Squares of differential operators for a position-dependent mass

(a) On the line, with p = −i d/dx, let H = (1/2)px²p + p² + x² + x. Enclose E₀, the infimum of ⟨H⟩.
(b) As in (a), with H = (1/2)px²p + p² + x² + 3x.
(c) As in (a), with H = (1/2)px²p + p² + x² + 4x.

Bounds are rounded outwards (lower ones down, upper ones up). Gaps and percentages come from the rounded numbers as printed.

(a) H is real, so take ψ real. Products are reduced by parts: ∫fψψ′ = −½∫f′ψ².

The squares
  (1/2)‖xψ′‖² = ⟨(1/2)px²p⟩
  ‖ψ′ + xψ + (1/2)ψ‖² = ⟨p² + x² + x − 3/4⟩
add up to ⟨H − 3/4⟩, so E₀ ≥ 3/4 = 0.75.

Mixing xψ′ into the squares does better:
  (1/2)‖xψ′ − (1/2)xψ + (1/3)ψ‖² = ⟨(1/2)px²p + (1/8)x² + (1/3)x − 1/9⟩
  ‖ψ′ + (11/12)xψ + (1/3)ψ‖² = ⟨p² + (121/144)x² + (11/18)x − 29/36⟩
  (5/144)‖xψ + (4/5)ψ‖² = ⟨(5/144)x² + (1/18)x + 1/45⟩
These add up to ⟨H − 161/180⟩, so E₀ ≥ 161/180 > 0.894.

The state e^(−(x + 1/2)²/2) has ⟨px²p⟩ = 7/8, ⟨p²⟩ = 1/2, ⟨x²⟩ = 3/4 and ⟨x⟩ = −1/2, so E₀ ≤ 7/16 + 1/2 + 3/4 − 1/2 = 19/16 < 1.188.

So 0.894 ≤ E₀ ≤ 1.188, a gap of 26% of the height above the least value of H's Weyl symbol (1.13). Numerically (uncertified) E₀ ≈ 1.1322. On the same scale the lower bounds 0.750 and 0.894 miss it by 34% and 21%, and the upper by 4.9%.

(b) The squares
  (1/2)‖xψ′‖² = ⟨(1/2)px²p⟩
  ‖ψ′ + xψ + (3/2)ψ‖² = ⟨p² + x² + 3x + 5/4⟩
add up to ⟨H + 5/4⟩, so E₀ ≥ −5/4 = −1.25.

Mixing xψ′ into the squares does better:
  (1/2)‖xψ′ − (4/5)xψ − (3/5)ψ‖² = ⟨(1/2)px²p + (8/25)x² + (32/25)x + 12/25⟩
  ‖ψ′ + (4/5)xψ + ψ‖² = ⟨p² + (16/25)x² + (8/5)x + 1/5⟩
  (1/25)‖xψ + (3/2)ψ‖² = ⟨(1/25)x² + (3/25)x + 9/100⟩
These add up to ⟨H + 77/100⟩, so E₀ ≥ −77/100 = −0.77.

The state e^(−(x + 4/3)²/3) has ⟨px²p⟩ = 145/108, ⟨p²⟩ = 1/3, ⟨x²⟩ = 91/36 and ⟨x⟩ = −4/3, so E₀ ≤ 145/216 + 1/3 + 91/36 − 4 = −101/216 < −0.46.

So −0.77 ≤ E₀ ≤ −0.46, a gap of 22% of the height above the least value of H's Weyl symbol (1.42). Numerically (uncertified) E₀ ≈ −0.585. On the same scale the lower bounds −1.25 and −0.77 miss it by 47% and 13%, and the upper by 8.8%.

(c) The squares
  (1/2)‖xψ′‖² = ⟨(1/2)px²p⟩
  ‖ψ′ + xψ + 2ψ‖² = ⟨p² + x² + 4x + 3⟩
add up to ⟨H + 3⟩, so E₀ ≥ −3.

Mixing xψ′ into the squares does better:
  (1/2)‖xψ′ − xψ − (11/8)ψ‖² = ⟨(1/2)px²p + (1/2)x² + (19/8)x + 209/128⟩
  ‖ψ′ + (11/16)xψ + (9/8)ψ‖² = ⟨p² + (121/256)x² + (99/64)x + 37/64⟩
  (7/256)‖xψ + (10/7)ψ‖² = ⟨(7/256)x² + (5/64)x + 25/448⟩
These add up to ⟨H + 2031/896⟩, so E₀ ≥ −2031/896 > −2.267.

The state e^(−(x + 5/3)²/3) has ⟨px²p⟩ = 181/108, ⟨p²⟩ = 1/3, ⟨x²⟩ = 127/36 and ⟨x⟩ = −5/3, so E₀ ≤ 181/216 + 1/3 + 127/36 − 20/3 = −425/216 < −1.967.

So −2.267 ≤ E₀ ≤ −1.967, a gap of 18% of the height above the least value of H's Weyl symbol (1.64). Numerically (uncertified) E₀ ≈ −2.1122. On the same scale the lower bounds −3.000 and −2.267 miss it by 54% and 9.4%, and the upper by 8.9%.